A lower bound from overlapping impurity models for a C₁₀H₁₀ hydrocarbon with one octagon in the Hubbard model

The molecule is C₁₀H₁₀, with the SMILES C=C1C=CC=CC(=C)C=C1. Its 10 carbons, numbered in that order, have one π orbital each, and the 10 bonds are 1–2–…–8, 9–10, 2–10 and 7–9. The Hamiltonian is H = −t Σ hᵢⱼ + U Σ nᵢ↑nᵢ↓, where hᵢⱼ = Σσ (c†ᵢσ cⱼσ + h.c.) hops along a bond. Here t = 1 and U = 1, so energies are in units of t.

We bound E₀, the lowest energy of this finite lattice model with 10 π electrons, by writing H as small impurity models plus free electrons.

Bounds are rounded outwards (lower ones down, upper ones up). Gaps and their percentages come from the printed numbers.

The Hückel levels are ±2.139, ±1.705, ±1.460, ±0.490 and ±0.383, so 10 free electrons close a shell below a gap of 0.766. The best determinant found gives −9.854 and a Lanczos vector of spin 0 over 63,504 determinants gives E₀ ≤ −10.072. The difference, 0.218, serves as the correlation energy.

Let P be the spin-summed density matrix of free electrons at a temperature τ. For τ = 0.2, the best of seven tried for single atoms, the chemical potential is 0.00 and the occupations, each rounded from its full value, are over 1.99 (×3), 1.84, 1.74, 0.26, 0.16 and under 0.01 (×3). In P, atom i is tied to just one other orbital, its bath fᵢ ∝ Σ Pᵢⱼcⱼ over j ≠ i. Since n↑n↓ = 0.5(n − 1)² + 0.5(n − 1), we take from H, for each atom, the two-orbital piece 0.5(nᵢ − 1)² − vΣσ(c†ᵢσfᵢσ + h.c.), with fᵢ normalized. What remains has no interaction, and the lowest energies of all the parts add up to a lower bound, although the fᵢ overlap. A piece's lowest energy is 0.25 − √(0.0625 + 4v²). Below, fᵢ is row i of 100P, rounded and without its smallest entries, for the first of the equivalent atoms; v is tuned; and the slack is the piece's mean in the symmetry-averaged trial state less its bound.

atoms | fᵢ ∝ | v | energy ≥ | slack
1, 8 | 73c₂ − 29c₉ − 27c₄ + 19c₆ + 6c₈ | 0.19 | −0.2049 | 0.030
2, 7 | 73c₁ + 46c₃ + 44c₁₀ − 8c₅ − 4c₇ | 0.43 | −0.6457 | 0.021
3, 6 | 71c₄ + 46c₂ − 24c₆ + 19c₈ − 8c₉ | 0.22 | −0.2561 | 0.038
4, 5 | 71c₃ + 55c₅ − 27c₁ − 8c₇ − 5c₁₀ | 0.28 | −0.3633 | 0.030
9, 10 | 77c₁₀ + 44c₇ − 29c₁ − 8c₃ − 5c₅ | 0.29 | −0.3816 | 0.025

The 10 pieces add up to at least −3.7032. H's one-body matrix less theirs has eigenvalues e = ±1.484, ±1.026, ±0.852, ±0.013 and ±0.0003, and the remainder is Σ e(n − 1) over those orbitals. With 10 electrons Σ e(n − 1) is at least −6.751, so E₀ ≥ −6.751 − 3.7032 = −10.4542. The 10 pieces' slacks add up to 0.288, which is 75% of the 0.3822 between this and the upper bound. The pieces take so much hopping that the gap at the Fermi level shrinks from 0.766 to almost nothing in the remainder.

With P unrounded, τ sets how far the baths reach. A piece can also be a bond with its baths (orthogonalized to it and each other), any one-body terms and tuned shares of U. Each bound is found and verified in about 0.06 s for atoms and 0.6 s for bonds, and gaps are shares of the correlation energy.

τ | neighbours' share of Σ Pᵢⱼ², i ≠ j | E₀ ≥ from 10 atoms | gap | E₀ ≥ from 10 bonds | gap
0.1 | 84% | −10.491 | 192% | −10.169 | 44%
0.2 | 89% | −10.452 | 174% | −10.183 | 51%
0.3 | 93% | −10.468 | 182% | −10.197 | 57%
0.5 | 97% | −10.648 | 264% | −10.206 | 61%
0.7 | 99% | −10.790 | 329% | −10.229 | 72%
1 | 99.5% | −10.891 | 376% | −10.258 | 85%
2 | >99.9% | −10.985 | 419% | −10.297 | 103%

At τ = 0.1, the 12 connected triples with their baths (up to six orbitals, 14 s) give E₀ ≥ −10.100, a gap of 13%. Without baths, the bounds and gaps are −12.355 (1047%) for atoms, −11.525 (667%) for bonds, −10.925 (391%) for triples and −10.347 (126%) for connected sets of four. At best, −10.100 ≤ E₀ ≤ −10.072. At other U, the best of those temperatures give:

U | best determinant | E₀ ≤ | τ | E₀ ≥ from atoms | gap | τ | E₀ ≥ from bonds | gap
0.5 | −11.104 | −11.158 | 0.1 | −11.275 | 217% | 0.1 | −11.186 | 52%
2 | −7.503 | −8.218 | 0.5 | −9.182 | 135% | 0.7 | −8.488 | 38%
4 | −4.628 | −5.652 | 1 | −7.145 | 146% | 1 | −6.043 | 38%
8 | −2.453 | −3.245 | 2 | −4.537 | 163% | 2 | −3.563 | 40%